The C7–C12 π bond order in biphenylene from density matrices under an energy cap

Biphenylene, C₁₂H₈, has the SMILES c1ccc2c(c1)-c1ccccc1-2, whose order numbers its heavy atoms. It is held planar, with these (y, z) in Å and their images under y → −y and z → −z: C1 (0.70, 3.12), C3 (−1.45, 1.92), C4 (−0.71, 0.75). Hydrogens lie on the outer bisectors, with C–H = 1.09 Å. Ĥ is the Coulomb Hamiltonian of 8 of its 12 valence π electrons (72 electrons in all are frozen) in 8 orbitals: π₃² π₄² π₅² π₆² of Hartree–Fock (RHF) in 6-31G, and the lowest 4 of the 6 virtual π combinations closest to the STO-3G space. Its rounded integrals define a finite-basis problem, not the continuum one. Energies are in mEh, with totals counted from E(RHF) = −458.842 Eh. The Fock levels are π₃ −383, π₄ −364, π₅ −327, π₆ −265, π₇ 158, π₈ 191, π₉ 276 and π₁₀ 283. Percentages are uncertified weights of vectors in excitations i → a of the RHF determinant (only the largest are listed).

ψ is the lowest of 468 ¹Ag states (in D₂h), and A is the C7–C12 π bond order, ½(u†v + v†u) summed over spin, for their atomic p_x orbitals u and v, averaged over its D₂h images. Operators are projected on these states. Atomic orbitals are the valence STO-3G functions, projected on all valence π orbitals, inactive ones included, and Löwdin-orthogonalized. Enclose ⟨A⟩ in ψ by semidefinite programs over the 316 elements of the one- and two-electron density matrices, given the electron number N, the spin S and an upper bound U on the energy. Bounds are rounded outwards. Widths are taken from the printed bounds; other table entries, intermediate steps and diagnostics use unrounded values.

The one-electron matrix of A has the rounded eigenvalues −0.211, −0.108, 0 (×4), 0.092, 0.208, and the frozen electrons add 0.401. Filling the unrounded ones from either end with 4 pairs gives A₋ = −0.24 ≤ A ≤ A₊ = 1. Shell by shell, RHF gives 0.4011 (frozen electrons) + 2×0.0649 (π₃) − 2×0.0721 (π₄) − 2×0.0337 (π₅) + 2×0.1203 (π₆) ≈ 0.560. Every state has ⟨O†O⟩ ≥ 0 for O ~ aa (D), a†a† (Q) and a†a (G), and ⟨O†O + OO†⟩ ≥ 0 for aaa (T1) and a†aa (T2). For O ~ a†a that keep its spin and spatial symmetry, the eigenstate ψ also obeys 4 Brillouin equations ⟨[Ĥ, O]⟩ = 0 (B) and, being the lowest, stability, ⟨[O†, [Ĥ, O]]⟩ ≥ 0 (St). So ⟨A⟩ lies between the extremes of A over all density matrices that pass these tests and have ⟨Ĥ⟩ ≤ U; no gap is needed. With U = −71.04, from full CI, verified dual solutions give these intervals, whose widths are in units of 0.00705, the distance from RHF's 0.55983 to the uncertified true 0.55278:
conditions | largest block | seconds | energy ≥ | ⟨A⟩ | width
D and occupations ≤ 2 | 12 | 0.13 | −1783 | [−0.24, A₊] | 180
DQ | 12 | 0.13 | −778 | [0.01, 0.83] | 120
DQG | 16 | 0.27 | −80.4 | [0.46, 0.63] | 24
DQG + B | 16 | 0.26 | −80.4 | [0.510, 0.574] | 9.1
DQG + T1 + T2 | 128 | 6.2 | −71.39 | [0.536, 0.569] | 4.7
DQG + T1 + T2 + B | 128 | 5.9 | −71.39 | [0.547, 0.558] | 1.6

B removes 62% of the DQG width. It cannot raise the energy bound, since the relaxed set is closed under orbital rotations. T1 and T2 take the distance from that bound to U from 9.36 to 0.35, for which a square-root law predicts a width of 0.17×√(0.35/9.36) ≈ 0.033; it is 0.033. Keeping occupations between 0 and 2, DQG + B gives [0.497, 0.582] without D, [0.500, 0.580] without Q and [0.05, 0.77] without G.

On states of this N and S, with the squares O†O sorted by O's spin, the DQG certificates read, with rounded multipliers, A − 0.46 ⪰ 0.00447(U − Ĥ) + squares, whose mean in ψ includes 37% from singlet G, 17% from triplet G and 12% from triplet D; and 0.63 − A ⪰ 0.00429(U − Ĥ) + squares, whose mean in ψ includes 32% from singlet G, 18% from triplet D and 16% from singlet D. DQG's extreme one-electron density matrices (uncertified) differ most in:
element | of A | at the minimum | in ψ | at the maximum
π₄–π₇ | 0.1 | −0.173 | 0.004 | 0.139
π₆–π₁₀ | 0.103 | −0.156 | 0.016 | 0.149
π₅–π₉ | 0.05 | −0.052 | 0.013 | 0.095
π₃–π₈ | 0.042 | −0.055 | 0.006 | 0.085
The minimum has |⟨[Ĥ, O]⟩| = 87 for the rotation of π₄ into π₇, and a violated doublet T2 condition, led by a†(π₇) a(π₈) a(π₆). The maximum has |⟨[Ĥ, O]⟩| = 87 for the rotation of π₆ into π₁₀, and a violated doublet T2 condition, led by a†(π₅) a(π₈) a(π₄).

Looser caps give these intervals, beside the extremes over genuine states under the same cap:
cap U | all ¹Ag states (uncertified) | DQG | DQG + B | DQG + B + St
none | – | [−0.24, A₊] | [−0.24, A₊] | [−0.24, A₊]
0 (RHF) | [0.32, 0.76] | [0.29, 0.77] | [0.40, 0.64] | [0.40, 0.64]
−66.1 (CISD) | [0.49, 0.61] | [0.44, 0.65] | [0.501, 0.581] | [0.501, 0.581]
−71.04 (full CI) | [0.5509, 0.5546] | [0.46, 0.63] | [0.510, 0.574] | [0.510, 0.574]

Under the RHF and CISD caps, DQG + B gives a narrower interval than perfect knowledge of which density matrices belong to states would. The RHF value, 0.5598, is first excluded by DQG + T1 + T2 + B, and that proves that correlation in this space lowers ⟨A⟩ by 0.001 to 0.013.